Spectral gap of a quantum graph with ten vertices and 18 wires

The wires are AD, BE, BH, CD, CE, DE, EJ, FH, GI, GJ, IJ of length 1; AB, AG, BC, BF, CF, DG, HI of length 2. The Hamiltonian is −d²/dx², with ψ continuous and outgoing slopes that add up to zero at each vertex, so λ₁ = 0. Bound the gap λ₂. How far does it fall when a wire is cut at its midpoint?

Bounds are rounded outwards (lower ones down, upper ones up). Percentages and ratios come from the printed bounds.

No single cut disconnects the graph, so rearrangement compares it with a ring of the same length 25: λ₂ ≥ 4π²/625 ≥ 0.0631.

From above, take ψ linear on each wire, with A = −5, B = 7, C = 4, D = −3, E = 0, F = 12, G = −11, H = 8, I = −8, J = −8.

wire | ℓ | ∫ψ′² | ∫ψ | ∫ψ²
AB | 2 | 72 | 2 | 26
AD | 1 | 4 | −4 | 49/3
AG | 2 | 18 | −16 | 134
BC | 2 | 9/2 | 11 | 62
BE | 1 | 49 | 7/2 | 49/3
BF | 2 | 25/2 | 19 | 554/3
BH | 1 | 1 | 15/2 | 169/3
CD | 1 | 49 | 1/2 | 13/3
CE | 1 | 16 | 2 | 16/3
CF | 2 | 32 | 16 | 416/3
DE | 1 | 9 | −3/2 | 3
DG | 2 | 32 | −14 | 326/3
EJ | 1 | 64 | −4 | 64/3
FH | 1 | 16 | 10 | 304/3
GI | 1 | 9 | −19/2 | 91
GJ | 1 | 9 | −19/2 | 91
HI | 2 | 128 | 0 | 128/3
IJ | 1 | 0 | −8 | 64
all | 25 | 525 | 5 | 1167

With its mean removed, λ₂ ≤ 525/(1167 − 5²/25) = 525/1166 ≤ 0.4503.

On all such functions, ∫ψ′² − 0.42∫ψ² has the diagonal (1.3, 2.38, 2.16, 2.8, 3.44, 1.3, 2.16, 1.94, 1.94, 2.58) and the off-diagonals −1.07 for ℓ = 1 and −0.64 for ℓ = 2. Of its pivots 1.30, 2.06, 1.96, 1.01, −3.02, 2.26, 2.32, 1.39, 1.45, 0.432, one is negative, so these functions' gap exceeds 0.42. The rest of a general ψ vanishes at the vertices, adds its energy without a cross term, and costs at least π²/4. By Cauchy–Schwarz, 1/λ₂ ≤ 1/0.42 + 4/π², so λ₂ ≥ 0.3589. Dividing the wires into equal elements, the same two arguments give:

length | nodes | lower | upper | width/upper | time
1 | 17 | 0.405 | 0.424 | 4.5% | 3 ms
1/2 | 42 | 0.4083 | 0.4126 | 1.0% | 4 ms
1/4 | 92 | 0.4088 | 0.4100 | 0.29% | 9 ms
1/8 | 192 | 0.40903 | 0.40931 | 0.068% | 30 ms

On a wire of length ℓ, a solution of energy k² is fixed by its end values, which allows an exact count. The number of levels below k² is Σ⌊kℓ/π⌋ plus the number of negative Gaussian pivots of the vertex matrix with diagonal Σ cot kℓ and off-diagonals −1/sin kℓ.

Here every kℓ is below π, so only the pivots count.

k | pivots, A to J | count
0.63959 | 1.94, 3.03, 2.93, 1.28, −8.01, 3.19, 3.32, 1.82, 2.14, 0.00032 | 1
0.6396 | 1.94, 3.03, 2.93, 1.28, −8.01, 3.19, 3.32, 1.82, 2.14, −0.00011 | 2

The count alone gives 0.409075 ≤ λ₂ ≤ 0.409089, and its lower bound is 6.5 times the first one.

A cut only removes a constraint, so it cannot raise λ₂. The same count is repeated for each wire.

cut | trial ψ at its vertices | new λ₂ ≥ | new λ₂ ≤ | change of midpoint
HI | 8, −8 | 0.24142 | 0.24143 | −41%
AB | −5, 7 | 0.29437 | 0.29438 | −28%
CF | 4, 12 | 0.31862 | 0.31863 | −22%
DG | −3, −11 | 0.34434 | 0.34435 | −16%
EJ | 0, −8 | 0.27246 | 0.27247 | −33%
BE | 7, 0 | 0.32836 | 0.32837 | −20%
CD | 4, −3 | 0.32104 | 0.32105 | −22%
AG | −5, −11 | 0.34388 | 0.34389 | −16%
BF | 7, 12 | 0.37273 | 0.37274 | −8.9%
CE | 4, 0 | 0.37548 | 0.37549 | −8.2%
FH | 12, 8 | 0.33751 | 0.33752 | −17%
BC | 7, 4 | 0.40227 | 0.40228 | −1.7%
DE | −3, 0 | 0.39066 | 0.39067 | −4.5%
GI | −11, −8 | 0.37659 | 0.37660 | −7.9%
GJ | −11, −8 | 0.38973 | 0.38974 | −4.7%
AD | −5, −3 | 0.38209 | 0.38210 | −6.6%
BH | 7, 8 | 0.38987 | 0.38988 | −4.7%
IJ | −8, −8 | 0.40908 | 0.40909 | unresolved

Among these, the largest fall is 41%, for HI.